Stark shift of 4-aminopyridazine at 10 kV/cm

Treat 4-aminopyridazine (SMILES Nc1ccnnc1) as a rigid rotor with principal axes a, b and c, ignoring nuclear spin and any torsion or inversion (whose tunnelling can average away a component of a real dipole). Its calculated dipole (B3LYP/def2-SVPD) is 5.68 D along the a axis, 1.96 D along the b axis and 0.54 D along the c axis. With no angular momentum about the field, a state is a function of the field's direction n = (x, y, z) in the frame (a, b, c). In GHz, with its rounded rotational constants, a coupling of 0.5034 per D·kV/cm and L = −i n×∇ on the unit sphere,

H = 6.08 L_x² + 2.66 L_y² + 1.85 L_z² − 28.6x − 9.9y − 2.7z.

Bound its lowest eigenvalue E, and how well 10 kV/cm orients the dipole. All claims are about this model, not about experiment.

Bounds, including derived ones and any figure marked "at least", are rounded outwards (lower ones down, upper ones up), and the field term's minimum is rounded down. Gaps and percentages come from the printed bounds.

The field term alone gives E ≥ −30.3852. To use the kinetic energy, take Barta's bound E ≥ min Hψ/ψ with ψ = exp(k·n). The linear part of this local energy is (4.51k_x − 28.6)x + (7.93k_y − 9.9)y + (8.74k_z − 2.7)z, and the rest is −6.08(n×k)_x² − 2.66(n×k)_y² − 1.85(n×k)_z². Cancelling the linear part, with k ≈ (6.34, 1.25, 0.309), proves E ≥ −116.8, worse than before. The better choice k = (2, 0.54, 0.144) has

Hψ/ψ ≈ −19.58x − 5.618y − 1.441z − 0.595x² + 3.996xy + 1.532xz − 7.526y² + 0.946yz − 12.413z².

Add 12.5(x² + y² + z² − 1), which is zero, and complete the squares:

11.91(x + 0.1678y + 0.06435z − 0.8223)² + 4.639(y + 0.07421z − 0.2513)² + 0.01223(z − 0.3467)² − 20.845.

Done in exact fractions, this gives E ≥ −20.85.

From above, k = (2.4, 0.65, 0.17) has |⟨n⟩| = coth 2|k| − 1/(2|k|) = 0.7994732, with |k| = 2.492268, and energy (0.7994732/2.492268)(2.255·2.4² + 3.965·0.65² + 4.37·0.17² − 28.6·2.4 − 9.9·0.65 − 2.7·0.17). Hence E ≤ −19.485.

For a convergent ladder, keep the spherical harmonics up to J, and within the rest replace the field term by its minimum, about −30.3852. That lowers H and leaves only shell J + 1 coupled; higher shells lie above 1.85(J + 2)(J + 3) − 30.3852. At J = 0 the coupled levels solve E = −28.6²/[3(−25.88 − E)] − 9.9²/[3(−22.46 − E)] − 2.7²/[3(−21.65 − E)], and the bound is the least of all these.

J | lower | Ritz (upper) | gap/|E| | time
0 | −35 | 0 | 179% | 5 ms
1 | −28 | −15 | 67% | 6 ms
2 | −21.0 | −18.8 | 11% | 6 ms
3 | −19.60 | −19.48 | 0.61% | 7 ms
4 | −19.5406 | −19.5364 | 0.021% | 8 ms
5 | −19.539143 | −19.539052 | 0.00047% | 10 ms
6 | −19.539119 | −19.539117 | 1.0×10⁻⁵% | 10 ms

So the exponentials miss E by 6.7% from below and 0.28% from above, and the ladder passes them at J = 3 and J = 4. Second-order perturbation theory, −(28.6²/4.51 + 9.9²/7.93 + 2.7²/8.74)/3 = −64.9, is too low by at least 45. Harmonic libration about the field, with quanta 10.67 and 13.58, gives half their sum less 30.3852, or −18.26, too high by at least 1.2. Taken alone, the dipole along a gives [−18.416, −18.415], the dipole along b gives [−3.2422, −3.2421] and the dipole along c gives [−0.27206, −0.27205]; their sum is too low by at least 2.3.

E is concave in the field, and its slope against the relative field is −√(28.6² + 9.9² + 2.7²)⟨cos⟩, for the angle between dipole and field. At 9.9 and 10.1 kV/cm it is at least −19.29626 and −19.7823, against at most −19.53911 midway. So (−19.29626 + 19.53911)/0.01 ≤ √(28.6² + 9.9² + 2.7²)⟨cos⟩ ≤ (−19.53911 + 19.7823)/0.01, and for 4-aminopyridazine ⟨cos⟩ lies in [0.7992, 0.8004]. The last Ritz state has ⟨n⟩ = (0.772, 0.209, 0.053), uncertified, for a dipole along (0.941, 0.326, 0.089). The next eigenvalue of this H, 4.51 above E without a field, lies in [−5.644500, −5.644464] by the last row's matrices, which is 13.8946 to 13.8947 above it.

Gaps and ratios use the printed bounds unless stated. Intermediate decimals and uncertified values are each rounded from full precision. The comparisons with E use the table's best bounds, which are tighter than the worked exponentials'.